A particle in a polyiamond of 32 triangles

·· ·· ·· ·· ·· ·· ·· ·· ▲A ·· ··
·· ·· ▼B ▲C ▼D ▲E ▼F ▲G ▼H ▲I ▼J
·· ▼K ▲L ▼M ▲N ▼O ▲P ▼Q ▲R ▼S ··
▼T ▲U ▼V ▲W ▼X ·· ·· ·· ▼Y ▲Z ··
·· ▼a ▲b ▼c ▲d ▼e ▲f ·· ·· ·· ··

These equilateral triangles of side 1 are joined along their common edges. Bound the lowest eigenvalue λ₁ of the continuum −∇² with hard walls. Is the uncorrected Crouzeix–Raviart level a lower bound?

Bounds are rounded outwards (lower ones down, upper ones up), and the tabulated levels μ are rounded down. Gaps and percentages come from the printed numbers.

The area is 8√3, so Faber–Krahn gives λ₁ ≥ 1.311. Along the three lattice directions, chord lengths ℓ are at most (5, 4, 3) in C, F, L, M and N; (5, 3, 3) in G, Q and R; (4, 3, 3) in V, W, X and c. Each chord costs at least π²/ℓ², |∇ψ|² is 2/3 of the three squared derivatives' sum, and no triangle, listed or not, has a smaller Σ1/ℓ² than the first, so λ₁ ≥ (2π²/3)(1/25 + 1/16 + 1/9) ≥ 1.405.

Crouzeix–Raviart functions are linear on each triangle and match only at edge midpoints. Their lowest level μ obeys μu = 16u − 4s, where s sums u over the other edges of an edge's two triangles. By Collatz–Wielandt, the largest s/u for any positive u on the 36 inner edges bounds μ from below:

edge | u | s | s/u ≤
AH | 18 | 35 + 24 = 59 | 3.278
BC | 35 | 45 + 74 = 119 | 3.400
CD | 45 | 35 + 74 + 44 = 153 | 3.400
CM | 74 | 35 + 45 + 84 + 88 = 252 | 3.406
DE | 44 | 45 + 42 + 64 = 151 | 3.432
EF | 42 | 44 + 64 + 35 = 143 | 3.405
EO | 64 | 44 + 42 + 79 + 53 = 218 | 3.407
FG | 35 | 42 + 35 + 42 = 119 | 3.400
GH | 35 | 18 + 35 + 42 + 24 = 119 | 3.400
GQ | 42 | 35 + 35 + 38 + 35 = 143 | 3.405
HI | 24 | 18 + 35 + 12 + 17 = 82 | 3.417
IJ | 12 | 24 + 17 = 41 | 3.417
IS | 17 | 24 + 12 + 21 = 57 | 3.353
KL | 48 | 84 + 78 = 162 | 3.375
LM | 84 | 74 + 48 + 78 + 88 = 288 | 3.429
LV | 78 | 48 + 84 + 61 + 73 = 266 | 3.411
MN | 88 | 74 + 84 + 79 + 65 = 302 | 3.432
NO | 79 | 64 + 88 + 65 + 53 = 270 | 3.418
NX | 65 | 88 + 79 + 56 = 223 | 3.431
OP | 53 | 64 + 79 + 38 = 181 | 3.416
PQ | 38 | 42 + 53 + 35 = 130 | 3.422
QR | 35 | 42 + 38 + 21 + 19 = 120 | 3.429
RS | 21 | 17 + 35 + 19 = 71 | 3.381
RY | 19 | 35 + 21 + 6 = 62 | 3.264
TU | 27 | 61 + 31 = 92 | 3.408
UV | 61 | 78 + 27 + 31 + 73 = 209 | 3.427
Ua | 31 | 27 + 61 + 18 = 106 | 3.420
VW | 73 | 78 + 61 + 56 + 54 = 249 | 3.411
WX | 56 | 65 + 73 + 54 = 192 | 3.429
Wc | 54 | 73 + 56 + 29 + 27 = 185 | 3.426
YZ | 6 | 19 | 3.167
ab | 18 | 31 + 29 = 60 | 3.334
bc | 29 | 54 + 18 + 27 = 99 | 3.414
cd | 27 | 54 + 29 + 9 = 92 | 3.408
de | 9 | 27 + 3 = 30 | 3.334
ef | 3 | 9 | 3.000

So μ ≥ 16 − 4×151/44 = 25/11, from DE and MN. Liu's bound 1/λ₁ ≤ 1/μ + (0.1893h)² allows for what such functions miss on triangles of side h. With h = 1 it gives λ₁ ≥ 2.101. From above, take a continuous piecewise linear ψ with these values on the lattice with h = 1/2, where dots lie on the wall:

                                     ·
                                   ·   ·
         ·   ·   ·   ·   ·   ·   ·   3   ·   ·   ·
           ·   5  10  12  11  10   8   5   2   ·
     ·   ·   ·  14  19  18  15  12   9   4   ·
       ·   6  15  20  17  12  10   8   5   ·
 ·   ·   ·  13  18  14   ·   ·   ·   3   ·
   ·   3  10  15  12   ·           ·   1   ·
     ·   6  10   9   ·   ·   ·       ·   ·   ·
       ·   4   6   3   1   0   ·
         ·   ·   ·   ·   ·   ·   ·

With Σψ² = 4678 and Σψψ′ = 11332 over neighbouring pairs, λ₁ ≤ 32(14034 − 11332)/(14034 + 11332) ≤ 3.409. On finer meshes, the same two methods give:

h | edges | μ | lower | upper | gap/upper | time
1/2 | 168 | 2.743 | 2.677 | 3.399 | 21% | 20 ms
1/4 | 720 | 2.903 | 2.884 | 3.137 | 8.1% | 30 ms
1/8 | 2976 | 2.9658 | 2.9608 | 3.0544 | 3.1% | 80 ms
1/16 | 12096 | 2.9903 | 2.9890 | 3.0253 | 1.2% | 0.9 s (also bounding λ₂ to λ₅)

Given λ₂ ≥ 3.89 from the last mesh, Lehmann–Goerisch with 3209 quartic functions narrows this to 3.00679 ≤ λ₁ ≤ 3.00714.

At h = 1, μ ≈ 2.341. With λ₁ ≈ 3.0070, and from h = 1 to 1/16, μ/λ₁ − 1 is −22%, −8.8%, −3.5%, −1.4% and −0.56%. So μ isn't seen to exceed λ₁ on these meshes, though only Liu's term guarantees a bound. That term accounts for 20% of the slack at h = 1/2 and 7.2% at 1/16.